Three qubits on a chain with antisymmetric exchange, and two modes with transverse and quadrature coupling

With Pauli matrices X, Y, Z and untruncated oscillators a and b, in units of a's quantum,
H = 0.25(Z₁ + Z₂ + Z₃) + 0.25(X₁Z₂ − Z₁X₂ + X₂Z₃ − Z₂X₃) + a†a + 0.5b†b + 0.4(X₁ + X₂ + X₃)(a + a†) + [0.6i(Y₁ − Y₂ + Y₃)b† + h.c.].
Bound the ground energy E from below, by sums of squares and by constraints on the ground state's moments.

Bounds are rounded outwards (lower ones down, upper ones up). Gaps and percentages come from the printed numbers, unless stated otherwise.

H is real. A Ritz state with up to 23 quanta gives E ≤ −6.57711, which is S ≈ 5.56 below the uncoupled level at −1.016. Dropping the squares A†A with A = 0.4(X₁ + X₂ + X₃) + a and 0.5A†A with A = 1.2i(Y₁ − Y₂ + Y₃) + b leaves −2.64 + 0.25(Z₁ + Z₂ + Z₃) − 0.32(X₁X₂ + X₁X₃ + X₂X₃) + 0.25(X₁Z₂ − Z₁X₂ + X₂Z₃ − Z₂X₃) + 1.44(Y₁Y₂ − Y₁Y₃ + Y₂Y₃), so E ≥ −7.1646, a gap of 0.11 S.

Any other squares A†A may be dropped too, if what remains acts on the qubits alone. Letting A combine a, a†, b, b† and qubit operators of the same symmetry gives −6.6225, closing 92% of that gap. Further terms in A, the best pair first, with the runners-up in brackets:
Z₂b and Z₂b†: −6.6087, 95% closed (in their place, the pair with Z₂a would reach about −6.6096 and that with Z₁a −6.6104).
iY₁X₂b and iY₁X₂b†: −6.5943, 97% closed (in their place, the pair with iX₂Y₃b would reach about −6.5943 and that with Y₁Z₂Y₃b −6.6013).
iX₁Z₂Y₃a and iX₁Z₂Y₃a†: −6.5902, 98% closed (in their place, the pair with X₁X₂a would reach about −6.5902 and that with Z₁Z₂a −6.5903).
Y₁Z₂Y₃b and Y₁Z₂Y₃b†: −6.5875, 98% closed (in their place, the pair with iX₂Y₃b would reach about −6.5875 and that with X₁Z₂Z₃b −6.5881).

Allowing every A that is linear in the oscillators is the same as minimizing ⟨H⟩ over moments of degree 2 with all ⟨A†A⟩ ≥ 0, and gives −6.5855. An eigenstate also has ⟨[H, O]⟩ = 0, which that optimum violates. Of the most violated cases, these four gain most, with shares from unrounded bounds:
[H, iY₁Y₂Y₃b] = 0.6(Y₁Y₂ − Y₁Y₃ + Y₂Y₃) + 0.5(X₁Y₂Y₃b + Y₁X₂Y₃b + Y₁Y₂X₃b) − 0.5iY₁Y₂Y₃b − 0.8(Y₁Y₂Z₃ab + Y₁Y₂Z₃a†b + Y₁Z₂Y₃ab + Y₁Z₂Y₃a†b + Z₁Y₂Y₃ab + Z₁Y₂Y₃a†b) has the mean −0.0020. Imposed alone, it closes under 1% of what is left.
[H, iZ₁Y₂b] = −0.6Z₁ − 0.6iX₁Y₂ + 0.6Z₁Y₂Y₃ + 0.5Z₂b + 0.5Z₁X₂b − 0.5iZ₁Y₂b − 0.5(Z₁X₂X₃b + Z₁Z₂Z₃b) + 0.8(Y₁Y₂ab + Y₁Y₂a†b − Z₁Z₂ab − Z₁Z₂a†b) + 1.2i(X₁Y₂b² − X₁Y₂b†b) has the mean −0.0016. Imposed alone, it closes under 1% of what is left.
[H, iY₂Z₃b] = −0.6Z₃ − 0.6iY₂X₃ + 0.6Y₁Y₂Z₃ − 0.5Z₂b + 0.5X₂Z₃b − 0.5iY₂Z₃b + 0.5(X₁X₂Z₃b + Z₁Z₂Z₃b) + 0.8(Y₂Y₃ab + Y₂Y₃a†b − Z₂Z₃ab − Z₂Z₃a†b) + 1.2i(Y₂X₃b² − Y₂X₃b†b) has the mean −0.0016. Imposed alone, it closes under 1% of what is left.
[H, Y₁Y₂X₃a] = −0.4Y₁Y₂ + 0.4i(Y₁Z₂X₃ + Z₁Y₂X₃) + 0.5iY₁X₂a − 0.5i(X₁Y₂X₃a + Y₁X₂X₃a − Y₁Y₂Y₃a) − Y₁Y₂X₃a + 0.8i(Y₁Z₂X₃a² + Y₁Z₂X₃a†a + Z₁Y₂X₃a² + Z₁Y₂X₃a†a) − 1.2(Y₁Y₂Z₃ab − Y₁Y₂Z₃b†a) has the mean −0.0015. Imposed alone, it closes under 1% of what is left.
A ground state has ⟨O†[H, O]⟩ ≥ 0 as well, since O cannot lower its energy. The cases that limit the fourth moments are
O = a²: ⟨0.8(X₁a†²a + X₂a†²a + X₃a†²a) + 2a†²a²⟩ ≤ 0.
O = ab: ⟨0.6i(Y₁a†b†a − Y₂a†b†a + Y₃a†b†a) + 0.4(X₁a†b†b + X₂a†b†b + X₃a†b†b) + 1.5a†b†ab⟩ ≤ 0.
O = b²: ⟨1.2i(Y₁b†²b − Y₂b†²b + Y₃b†²b) + b†²b²⟩ ≤ 0.

In the table O runs over the products whose commutator fits the degree, and ⟨Oᵢ†[H, Oⱼ]⟩ is a positive matrix.
constraints | moments | lower bound | gap/S | time
degree 2: squares | 491 | −6.5855 | 0.0015 | 0.3 s
and [H, O] | 491 | −6.5854 | 0.0015 | 0.4 s
and O†[H, O] | 491 | −6.5854 | 0.0015 | 1 s
degree 4: squares alone | 2263 | −6.5855 | 0.0015 | 20 s
and O†[H, O] for O = a², ab, b² | 2263 | −6.5854 | 0.0015 | 30 s
and [H, O] | 2263 | −6.5854 | 0.0015 | 40 s
and O†[H, O] | 2263 | −6.5854 | 0.0015 | 300 s
Squares of degree 4 alone gain nothing, as their quartic terms cannot cancel. The solver's residuals are bounded with the ground state's ‖aᵏψ‖ ≤ 1.2ᵏ and ‖bᵏψ‖ ≤ 3.6ᵏ, which follow from taking those powers for O. Maximizing ⟨H⟩ under the last row's constraints gives E ≤ −6.5853 with no trial state, which beats the Ritz bound that the gaps are taken from.

With ⟨H⟩ held below the Ritz bound, the sixth row encloses these moments of the equal mixture of ground states:
moment | first row's optimum (uncertified) | proved
⟨Z₁⟩ | −0.059 | [−0.061, −0.057]
⟨Z₂⟩ | −0.059 | [−0.061, −0.057]
⟨Z₃⟩ | −0.059 | [−0.061, −0.057]
⟨X₁Z₂⟩ | −0.058 | [−0.060, −0.056]
⟨Z₁X₂⟩ | 0.059 | [0.057, 0.061]
⟨X₂Z₃⟩ | −0.059 | [−0.061, −0.057]
⟨Z₂X₃⟩ | 0.058 | [0.056, 0.060]
⟨X₁a⟩ | −0.048 | [−0.050, −0.046]
⟨X₂a⟩ | −0.048 | [−0.050, −0.047]